A local average in the hard-core lattice gas on the dual bow-tie lattice

The infinite dual bow-tie lattice has sites A, B and C in each cell (x,y). The bonds are A–B, A–B(1,0), A–C(0,−1), B–C, B–C(−1,0) and their translates, where a bare letter means cell 0. Each site holds n = 0 or 1 particles. The Boltzmann weight has a factor (1 − nᵢnⱼ) for each bond and (1/3)^nᵢ for each site. Bound ⟨nᵢ⟩ on site A, averaged over the lattice's symmetries, in any periodic Gibbs state.

Bounds are rounded outwards (lower ones down, upper ones up), and the gaps between them come from the printed numbers.

Averaging over lattice symmetries keeps a state Gibbs. In a Gibbs state any finite set of free sites has Boltzmann probabilities given its boundary (the Dobrushin–Lanford–Ruelle equations), but the boundary's distribution is unknown. So any quantity's average lies between its least and greatest conditional mean, and terms that average to zero by symmetry may be added to it first. The tables give these conditional means, with one boundary state for each distinct row of means, and in each ⟨X⟩ is the wanted average. Boundary states that break an exclusion, or leave the free sites no allowed state, cannot occur and are left out.

Let site 0 = A be free, with the boundary 1 = B, 2 = B(1,0), 3 = C(0,−1). Take X = n₀ and Y = n₃. By symmetry ⟨X⟩ = ⟨Y⟩.
boundary | odds 0:1 | X | Y | X − (X − Y) | X − (1/5)(X − Y)
000 | 3:1 | 1/4 | 0 | 0 | 1/5
001 | 1:0 | 0 | 1 | 1.000 | 1/5
010 | 1:0 | 0 | 0 | 0 | 0
X − (X − Y) is least at 000 and 010, so ⟨X⟩ ≥ 0. X − (1/5)(X − Y) is greatest at 000 and 001, so ⟨X⟩ ≤ 1/5.

Let sites 0 = A and 1 = B be free, with the boundary 2 = B(1,0), 3 = C(0,−1), 4 = A(−1,0), 5 = C, 6 = C(−1,0). Take X = n₀, Y = n₃, V = n₁ and W = n₂. By symmetry ⟨X⟩ = ⟨Y⟩ and ⟨V⟩ = ⟨W⟩.
boundary | odds 00:01:10 | X | Y | V | W | X − (4/23)(X − Y) − (4/23)(V − W) | X − (1/5)(X − Y)
00000 | 3:1:1 | 1/5 | 0 | 1/5 | 0 | 3/23 | 0.160
00001 | 3:0:1 | 1/4 | 0 | 0 | 0 | 0.207 | 1/5
01000 | 3:1:0 | 0 | 1 | 1/4 | 0 | 3/23 | 1/5
01001 | 1:0:0 | 0 | 1 | 0 | 0 | 0.174 | 1/5
10000 | 3:1:0 | 0 | 0 | 1/4 | 1 | 3/23 | 0
10001 | 1:0:0 | 0 | 0 | 0 | 1 | 0.174 | 0
11000 | 3:1:0 | 0 | 1 | 1/4 | 1 | 0.304 | 1/5
11001 | 1:0:0 | 0 | 1 | 0 | 1 | 0.348 | 1/5
X − (4/23)(X − Y) − (4/23)(V − W) is least at 00000, 01000 and 10000, so ⟨X⟩ ≥ 3/23. X − (1/5)(X − Y) is greatest at 00001, 01000 and three other rows, so ⟨X⟩ ≤ 1/5.

Let sites 0 = A, 1 = B and 2 = C be free, with the boundary 3 = B(1,0), 4 = C(0,−1), 5 = A(−1,0), 6 = C(−1,0), 7 = A(0,1). Take X = (n₀ + n₂)/2, Y = (n₄ + n₇)/2, V = n₁ and W = n₃. By symmetry ⟨X⟩ = ⟨Y⟩ and ⟨V⟩ = ⟨W⟩.
boundary | odds 000:001:010:100:101 | X | Y | V | W | X − (6/31)(X − Y) − (3/16)(V − W) | X − (1/5)(X − Y)
00000 | 9:3:3:3:1 | 4/19 | 0 | 3/19 | 0 | 0.140 | 0.168
00001 | 3:0:1:1:0 | 1/10 | 1/2 | 1/5 | 0 | 347/2480 | 0.180
00010 | 9:3:0:3:1 | 1/4 | 0 | 0 | 0 | 0.202 | 1/5
00011 | 3:0:0:1:0 | 1/8 | 1/2 | 0 | 0 | 0.198 | 1/5
01001 | 3:0:1:0:0 | 0 | 1 | 1/4 | 0 | 0.147 | 1/5
01011 | 1:0:0:0:0 | 0 | 1 | 0 | 0 | 0.194 | 1/5
10000 | 3:0:1:0:0 | 0 | 0 | 1/4 | 1 | 0.141 | 0
10001 | 3:0:1:0:0 | 0 | 1/2 | 1/4 | 1 | 0.237 | 0.100
10010 | 1:0:0:0:0 | 0 | 0 | 0 | 1 | 0.188 | 0
10011 | 1:0:0:0:0 | 0 | 1/2 | 0 | 1 | 0.284 | 0.100
11001 | 3:0:1:0:0 | 0 | 1 | 1/4 | 1 | 0.334 | 1/5
11011 | 1:0:0:0:0 | 0 | 1 | 0 | 1 | 0.381 | 1/5
X − (6/31)(X − Y) − (3/16)(V − W) is least at 00001, so ⟨X⟩ ≥ 347/2480. X − (1/5)(X − Y) is greatest at 00010, 00011 and four other rows, so ⟨X⟩ ≤ 1/5.

Using every such identity gives a linear program for the boundary states' probabilities. Each row below adds one set of free sites, which replaces any that it contains. Gaps are relative to |⟨nᵢ⟩|, which is 0.162 at the last row's midpoint.
region added | unknowns | ⟨nᵢ⟩ ≥ | ⟨nᵢ⟩ ≤ | gap | time
each single site | 13 | 0.111 | 0.200 | 55% | 0.01 s
C(0,−1), A | 14 | 0.111 | 0.192 | 50% | <0.01 s
A, B | 31 | 0.153 | 0.166 | 8.0% | 0.02 s
A, B, C | 27 | 0.153 | 0.165 | 7.4% | 0.01 s
A, A(1,0), B(1,0) | 48 | 0.1562 | 0.1650 | 5.4% | 0.02 s
A, B, C, A(0,1) | 85 | 0.1612 | 0.1637 | 1.5% | 0.04 s
A, C, A(1,0), B(1,0), C(1,0) | 88 | 0.1615 | 0.1637 | 1.4% | 0.03 s
A, C, A(1,0), B(1,0), C(1,0), A(0,1) | 96 | 0.1615 | 0.1631 | 0.99% | 0.04 s
A, C, A(1,0), B(1,0), C(1,0), A(0,1), A(1,1) | 72 | 0.1616 | 0.1631 | 0.93% | 0.03 s
C(0,−1), A, C, A(1,0), B(1,0), C(1,0), A(0,1), A(1,1) | 192 | 0.1617 | 0.1631 | 0.86% | 0.2 s

In row 10, the range is [0.0000, 0.2262] from one region and its own symmetries alone, [0.1565, 0.1644] with identities between single sites and [0.1617, 0.1631] with those between pairs. With the weight (1/3)^(nᵢ) changed to w^(nᵢ), row 10 gives [0.0865, 0.0867] at w = 1/8, [0.1191, 0.1197] at w = 1/5, [0.1995, 0.2022] at w = 1/2 and [0.2277, 0.2317] at w = 2/3.